The magnetization curve of the spin-(½, 5/2) XXZ comb

Each cell n ∈ ℤ has spins aₙ and bₙ of lengths ½ and 5/2 (ħ = 1), and

H = H₀ − h Sᶻ_total, with H₀ = Σₙ [aˣₙaˣₙ₊₁ + aʸₙaʸₙ₊₁ + 0.5 aᶻₙaᶻₙ₊₁ − 2 (aˣₙbˣₙ + aʸₙbʸₙ) − aᶻₙbᶻₙ].

Bound M, the ground state's Sᶻ per cell, for h ≥ 0.

Bounds on energies, M and h are rounded outwards (lower ones down, upper ones up). Widths come from the printed bounds.

Let e(h) be the ground-state energy per cell. At h = 1, the translates of

K = 0.8 (aˣ₁aˣ₂ + aʸ₁aʸ₂) + 0.2 (aˣ₂aˣ₃ + aʸ₂aʸ₃) + 0.3 aᶻ₁aᶻ₂ + 0.2 aᶻ₂aᶻ₃ − 1.2 (aˣ₁bˣ₁ + aʸ₁bʸ₁) − 0.8 (aˣ₂bˣ₂ + aʸ₂bʸ₂) − 0.9 aᶻ₁bᶻ₁ − 0.1 aᶻ₂bᶻ₂ + 0.3 aᶻ₁ − 1.2 aᶻ₂ − 0.1 aᶻ₃ − 0.5 bᶻ₁ − 0.5 bᶻ₂

add up to H. The lowest sectors of K begin at −4.263 for total Sᶻ = 7/2 (20 states), −4.3494 for 9/2 (12), −4.344 for 11/2 (5) and −4.125 for 13/2 (1). So e(1) ≥ −4.350.

Below, L ≤ e comes in the same way from clusters of up to seven spins, with optimized weights. These are separate certificates, which are not printed, and L(1) = −4.335 improves on the bound from K. A matrix-product state with ⟨H₀⟩ ≤ ε and magnetization m (both rounded safely) gives e ≤ U = ε − hm, rounded up. Reversing all spins shows that M ≥ 0 for h > 0. A ground state at h is a trial state at h′, so (h′ − h)M ≤ U(h) − L(h′), and the best h′ on each side gives the last column. A cluster certificate proves M = 3 for h > 1.501.

h | ε | m | U | L | proved M
0 | −2.898 | 0.0001 | −2.898 | −2.914 | within ±0.44
0.2 | −2.8282 | 0.7044 | −2.969 | −2.986 | 0.27 to 1.10
0.4 | −2.6497 | 1.3059 | −3.172 | −3.189 | 0.93 to 1.66
0.6 | −2.4101 | 1.7898 | −3.4839 | −3.503 | 1.47 to 2.06
0.8 | −2.2302 | 2.054 | −3.8734 | −3.894 | 1.85 to 2.31
1 | −1.9731 | 2.3413 | −4.3144 | −4.335 | 2.10 to 2.54
1.2 | −1.7269 | 2.5658 | −4.8058 | −4.821 | 2.35 to 2.75
1.4 | −1.4513 | 2.7773 | −5.3395 | −5.355 | 2.59 to 2.93
1.6 | −1.125 | 3 | −5.925 | −5.925 | 3

The trial magnetization rises at every step of this grid until it saturates.

At h = 0.8, the rows 0.6 and 1 give (−3.503 + 3.8734)/0.2 ≤ M ≤ (−3.8734 + 4.335)/0.2. That interval depends on the cluster (a run of sites in the order a₁, b₁, a₂, …) as follows. The row a₁…a₃ beats the −4.350 of K on the same cluster, because K has simple weights in place of the optimal ones.

best of up to three clusters of each length, by the sum of both L | L(0.6) | L(1) | M(0.8) | width, as a part of saturation | time
a₁b₁a₂ | −3.588 | −4.476 | 1.42 to 3 | 53% | 0.03 s
a₁…b₂ | −3.533 | −4.37501 | 1.70 to 2.51 | 27% | 0.06 s
a₁…a₃ | −3.52 | −4.348 | 1.76 to 2.38 | 21% | 0.1 s
a₁…b₃ | −3.505 | −4.342 | 1.84 to 2.35 | 17% | 0.5 s
first table (up to 7 spins) | −3.503 | −4.335 | 1.85 to 2.31 | 15% | 2 s

The rounded table can't prove an exactly flat plateau, but it limits how wide one can be. A state of magnetization M has ⟨H₀⟩ ≥ L + hM for every row of the first table. To be a ground state it must lie at or below every trial energy, which is possible only between the fields listed here for chosen values of M.

M | ⟨H₀⟩ ≥ | lowest h | highest h
0 | −2.914 | 0 | (−2.8282 + 2.914)/0.7044 ≤ 0.13
1 | −2.786 | (−2.786 + 2.8282)/(1 − 0.7044) ≥ 0.14 | (−2.6497 + 2.786)/(1.3059 − 1) ≤ 0.45
2 | −2.294 | (−2.294 + 2.4101)/(2 − 1.7898) ≥ 0.55 | (−1.9731 + 2.294)/(2.3413 − 2) ≤ 0.95